A two-dimensional donor in a disc with a magnetic field and a Robin wall: local-energy bounds

In effective atomic units, H = ½(−i∇ + A)² − 1/r acts in the 2D continuum region r < 4, with ∂ψ/∂r = −½ψ at r = 4. The vector potential A_φ = 0.125r describes a uniform field B = 0.25. States go as e^(imφ). Bound E, the lowest level with m = 1, from both sides. Levels are counted within that sector.

Bounds are rounded outwards (lower ones down, upper ones up). Gaps come from the printed numbers.

Here ½(m/r + A_φ)² = 0.5/r² + 0.125 + 0.0078125r².

Put r = 4x and write the radial function as r f(x). On 0 < x < 1,
  Hf = [−x f″ − 3f′ − (8 − 4x − 4x³)f]/(32x).
The boundary condition is f′(1) = −3f(1). If f > 0 inside, E lies between the extremes of the local energy e = Hf/f (Barta). For e to stay finite, f needs f′(0) = −(8/3)f(0) (the cusp).

For f = a₀ + a₁x + a₂x² that means 8a₀ + 3a₁ = 0 and 3a₀ + 4a₁ + 5a₂ = 0, so f = 15 − 40x + 23x². It has a zero between 0 and 3/4, since f(3/4) = −33/16, and gives no bound.

Degree 4 allows:
  f = 18 − 48x + 56x² − 33x³ + 8x⁴,
  f′ = −48 + 112x − 99x² + 32x³,
  f″ = 112 − 198x + 96x²,
  32x·Hf = 8x − 145x² + 368x³ − 388x⁴ + 256x⁵ − 132x⁶ + 32x⁷,
  e = (8 − 145x + 368x² − 388x³ + 256x⁴ − 132x⁵ + 32x⁶)/(576 − 1536x + 1792x² − 1056x³ + 256x⁴).
Expand both polynomials in x^j(1 − x)^(6 − j):
j | numerator | denominator | ratio
0 | 8 | 576 | 0.014
1 | −97 | 1920 | −0.051
2 | −237 | 2752 | −0.086
3 | −206 | 2272 | −0.091
4 | −30 | 1120 | −0.027
5 | 11 | 288 | 0.038
6 | −1 | 32 | −0.031
The denominators are positive, so f has no other zero and e is a weighted mean of the ratios. Rows 3 and 5, rounded outwards, prove −0.091 ≤ E ≤ 0.039. Subdivision sharpens that to −0.062 ≤ E ≤ 0.014, with e least near x = 0.50.

Degree 6 does better:
  f = 75 − 200x + 248x² − 192x³ + 103x⁴ − 36x⁵ + 6x⁶,
  f′ = −200 + 496x − 576x² + 412x³ − 180x⁴ + 36x⁵,
  f″ = 496 − 1152x + 1236x² − 720x³ + 180x⁴,
  32x·Hf = −84x + 96x² + 356x³ − 1132x⁴ + 1404x⁵ − 960x⁶ + 436x⁷ − 144x⁸ + 24x⁹,
  e = (−21 + 24x + 89x² − 283x³ + 351x⁴ − 240x⁵ + 109x⁶ − 36x⁷ + 6x⁸)/(600 − 1600x + 1984x² − 1536x³ + 824x⁴ − 288x⁵ + 48x⁶).
Expand both polynomials in x^j(1 − x)^(8 − j):
j | numerator | denominator | ratio
0 | −21 | 600 | −0.0350
1 | −144 | 3200 | −0.0450
2 | −331 | 7584 | −0.0436
3 | −421 | 10368 | −0.0406
4 | −359 | 8904 | −0.0403
5 | −222 | 4928 | −0.0450
6 | −84 | 1728 | −0.0486
7 | −15 | 352 | −0.0426
8 | −1 | 32 | −0.0313
Rows 6 and 8, rounded outwards, prove −0.0487 ≤ E ≤ −0.0312. Subdivision sharpens that to −0.0440 ≤ E ≤ −0.0312, with e least near x = 0.75.

The next level in the sector is Δ ≈ 0.623 higher. Polynomials fitted to flatten e about a numerical solution's energy, checked exactly, give:
degree | lower | upper | gap/Δ | seconds
4 | −0.071 | 0.001 | 0.12 | 0.007
6 | −0.0433 | −0.0411 | 0.0035 | 0.008
8 | −0.042214 | −0.042178 | 5.8e-5 | 0.01
10 | −0.04219648 | −0.04219601 | 7.5e-7 | 0.02

At E ≈ −0.04220 the eigenfunction's series begins 1 − 2.67x + 3.34x² − 2.73x³ + 1.82x⁴ − 1.14x⁵, and f/75 begins 1 − 2.67x + 3.31x² − 2.56x³ + 1.37x⁴ − 0.48x⁵. The printed f of degree 6 has ⟨r⟩ ≈ 2.250, against 2.250 for the eigenfunction (both uncertified). Its bounds are 0.021 Δ apart, while its mean energy is only 1.9e-6 Δ above E (from unrounded values).

Local-energy bounds on the same level with ∂ψ/∂r = −σψ at r = 4:
σ | lower | upper
0 | −0.10294 | −0.10293
0.2 | −0.07185 | −0.07184
2 | 0.00869 | 0.00870
∞ (ψ = 0) | 0.04609 | 0.04610
The level crosses zero between σ = 0.2 and 2.